A trapped electron with 14 nuclei, in a field

An electron spin 1/2 has H = 2000 Sᶻ + Σ A S·I (model values, MHz) with 6 × ²³Na (I = 3/2, A = 60) and 8 × ²³Na (I = 3/2, A = 6). Bound the lowest energy E at M = Sᶻ + Σ Iᶻ = −17/2, 1/2 and 13/2.

Bounds are rounded outwards (lower ones down, upper ones up), and the pieces' minima and the coefficients in Hψ/ψ are rounded down. Gains and percentages come from the printed bounds.

A star of bonds has no sign problem, so by Perron–Frobenius each group's total spin K is maximal in the lowest state, K = (9, 12). Give each a piece A S·K + βSᶻ − μm, with m = Sᶻ + Kᶻ. These sum to H − μM if Σβ = 2000 + μ, and then E ≥ μM + the sum of their minima. Their lower Breit–Rabi levels are −A/4 − μm − ½√(A²(K+½)² + 2Aβm + β²), or AK/2 ± β/2 − μm in the stretched states m = ±(K+½). With μ = 0, β = (1801, 199) gives E ≥ −1177.489 − 136.304 = −1313.793 at every M.

Barta's bound is E ≥ min Hψ/ψ for any ψ > 0, with the off-diagonal elements made negative. View a group as 2K qubits with n up, and take ψ = Π zⁿ. To the diagonal energy, flip-flops add −Σ|A|z(2K − n)/2 with the electron up, and −Σ|A|n/(2z) with it down.

M = −17/2. The basis state Sᶻ = −1/2, Kᶻ = (4, −12) gives E ≤ −(2000 + 60×4 − 6×12)/2 = −1084. With μ = −26.6 the minima are:
  A = 60, β = 1918.4, at m = 5/2: −15 + 66.5 − ½√(570² + 575520 + 1918.4²) ≥ −1018.626
  A = 6, β = 55, at m = −25/2 (stretched): 36 − 27.5 − 332.5 ≥ −324.000
So E ≥ −1018.626 − 324.000 + 226.1 = −1116.526. With z = (3.56, 0.0847), Hψ/ψ is at least:
  electron up, Σn = 12: −1234.499 + 136.8n₁ + 3.254n₂, least at (0, 12): −1195.451
  electron down, Σn = 13: −694 − 38.427n₁ − 38.42n₂, least at (13, 0): −1193.551
So E ≥ −1195.451 by Barta. Diagonalizing 27 states certifies [−1116.478, −1116.477], with ⟨Kᶻ⟩ ≈ (3.98, −11.99).

M = 1/2. The basis state Sᶻ = −1/2, Kᶻ = (9, −8) gives E ≤ −(2000 + 60×9 − 6×8)/2 = −1246. With μ = −3.3 the minima are:
  A = 60, β = 1509.7, at m = 17/2: −15 + 28.05 − ½√(570² + 1539894 + 1509.7²) ≥ −1004.790
  A = 6, β = 487, at m = −17/2: −1.5 − 28.05 − ½√(75² − 49674 + 487²) ≥ −249.278
So E ≥ −1004.790 − 249.278 − 1.65 = −1255.718. With z = (3.9, 4.5), Hψ/ψ is at least:
  electron up, Σn = 21: −1736 + 147n₁ + 16.5n₂, least at (0, 21): −1389.5
  electron down, Σn = 22: −694 − 37.693n₁ − 3.667n₂, least at (18, 4): −1387.142
So E ≥ −1389.5 by Barta. Diagonalizing 38 states certifies [−1252.9785, −1252.9784], with ⟨Kᶻ⟩ ≈ (8.99, −7.99).

M = 13/2. The basis state Sᶻ = −1/2, Kᶻ = (9, −2) gives E ≤ −(2000 + 60×9 − 6×2)/2 = −1264. With μ = −3 the minima are:
  A = 60, β = 1427, at m = 17/2: −15 + 25.5 − ½√(570² + 1455540 + 1427²) ≥ −966.328
  A = 6, β = 570, at m = −1/2: −1.5 − 1.5 − ½√(75² − 3420 + 570²) ≥ −288.966
So E ≥ −966.328 − 288.966 − 19.5 = −1274.794. With z = (4.95, 58.5), Hψ/ψ is at least:
  electron up, Σn = 27: −6191 + 178.5n₁ + 178.5n₂, least at (18, 9): −1371.5
  electron down, Σn = 28: −694 − 36.061n₁ − 3.052n₂, least at (18, 10): −1373.618
So E ≥ −1373.618 by Barta. Diagonalizing 31 states certifies [−1271.1693, −1271.1692], with ⟨Kᶻ⟩ ≈ (8.99, −1.99).

Each bound's distance from the upper end of E's enclosure, relative to that end's gain below the basis state. The last two bounds optimize a log ψ that is quadratic in the n's:
M | gain | pieces | Barta | quadratic, lower | quadratic, upper
−17/2 | 32.477 | 0.15% | 243% | −1116.478 (<0.01%) | −1116.477 (<0.01%)
1/2 | 6.9784 | 39% | 1956% | −1258.78 (83%) | −1252.9777 (0.010%)
13/2 | 7.1692 | 51% | 1429% | −1277.25 (85%) | −1271.1681 (0.015%)